The spin of six strongly repelling electrons on a seven-site cluster with 13 bonds

The seven sites have one orbital each, and the 13 bonds are 1–2–3–4–5–6, 1–4, 1–5, 1–6, 1–7, 2–5, 3–6, 3–7 and 5–7. The Hamiltonian is H = −t Σ hᵢⱼ + U Σ nᵢ↑nᵢ↓, where hᵢⱼ = Σσ (c†ᵢσ cⱼσ + h.c.) hops along a bond. Here t = −1, so energies are in units of |t|.

This finite Hubbard model holds six electrons, and E(S) is its lowest energy with total spin S. Which spin does the ground state have at large U, and from which U on can that be proved?

Each U that suffices for the proof is rounded up, as are bounds marked ≤, and any U up to which a trial state wins is rounded down. Ratios and percentages come from the printed numbers.

The one-electron levels are −3.17554, −1, 0 (three times), 0.32733 and 3.84822. The fully polarized state fills the lowest six, for an energy of −3.8482 at any U. There is one hole, and the product of the matrix elements −t is positive around every loop, so Nagaoka's theorem puts that state among the lowest at U = ∞. Let T be the hopping, P project on states with no doubly occupied site, and Q = 1 − P. At U = ∞ only PTP is left.

S | multiplets in P | in Q | lowest of T | lowest of PTP
0 | 35 | 455 | −8.3511 | −3.0000
1 | 63 | 525 | −8.3511 | −3.2361
2 | 35 | 105 | −7.3511 | −3.5551
3 | 7 | 0 | −3.8482 | −3.8482

The septet wins at U = ∞, and since that state feels no repulsion, its energy E* ≈ −3.8482 is an upper bound at every U. For another spin, let γ be the height of PTP above E*, and κ the depth of T below E*, so that Q(H − E*)Q ≥ U − κ. With B = QTP, the Schur complement shows that this spin lies above E* once U > κ + ‖B(PTP − E*)⁻¹B†‖, and more crudely once U > κ + ‖B‖²/γ. For S = 2 the crude value is about 3.5029 + 18.41/0.2931. Keeping all of QHQ gives the exact U at which the spin passes E*. Each value is rounded up and verified (0.2 s in all), and covers every larger U.

S | κ | γ | ‖B‖² | U that suffices: crude | with the resolvent | with all of QHQ
0 | 4.5029 | 0.8482 | 28.00 | 37.6 | 17.8 | 11
1 | 4.5029 | 0.6121 | 26.31 | 47.5 | 22.5 | 16.5
2 | 3.5029 | 0.2931 | 18.41 | 66.4 | 25.7 | 21.7

So the ground state is a septet for every U ≥ 21.7. The crude test asks for 3.1 times that, and the resolvent for 1.18 times. Trial states show where full polarization fails. Moving the top electron to the lowest orbital with its spin reversed gains 3.5029, and costs U times the double occupancy Σ⟨nᵢ↑⟩⟨nᵢ↓⟩ = 2×0.6236×0.1236 + 4×0.8847×0.1347 + 0.2138×0.2138 ≈ 0.677. A Gutzwiller factor g on the doubly occupied amplitudes trades one for the other.

g | ⟨T⟩ − E* ≤ | double occupancy ≤ | beats E* for U <
1 | −3.5028 | 0.67674 | 5.17
0.7 | −3.2989 | 0.50637 | 6.51
0.5 | −2.7495 | 0.34356 | 8.00
0.3 | −1.6102 | 0.15854 | 10.15
0.2 | −0.7921 | 0.07727 | 10.25
0.1 | 0.1390 | 0.02051 | never

The best state with one reversed spin beats E* up to U = 21.6. The threshold for full polarization therefore lies between 21.6 and 21.7. The table's best Gutzwiller state gets to 47% of the latter. Uncertified values of E(S) − E*, for the spins that depend on U, are:

U | S = 0 | S = 1 | S = 2
1 | −3.440 | −3.415 | −2.866
2 | −2.563 | −2.493 | −2.317
5 | −0.973 | −1.187 | −1.206
10 | −0.098 | −0.351 | −0.457
20 | 0.394 | 0.104 | −0.032
50 | 0.660 | 0.405 | 0.182
100 | 0.753 | 0.508 | 0.238

Other electron numbers N < 7 go the same way.

N | E* | other S | κ | γ | ‖B‖² | U with the resolvent | with all of QHQ
2 | −5.3744 (S = 0) | 1 | −1.1989 | 1.1989 | 0.00 | 0 | 0
3 | −5.6339 (S = 1/2) | 3/2 | −1.4584 | 1.4584 | 0.00 | 0 | 0
4 | −5.2494 (S = 1) | 0 | 3.1017 | 0.2179 | 22.57 | 48.5 | 41.8
4 | the same | 2 | −1.0739 | 1.0739 | 0.00 | 0 | 0
5 | −4.8139 (S = 1/2) | 3/2 | 2.5372 | 0.0589 | 21.04 | 114 | 109
5 | the same | 5/2 | −0.6384 | 0.6384 | 0.00 | 0 | 0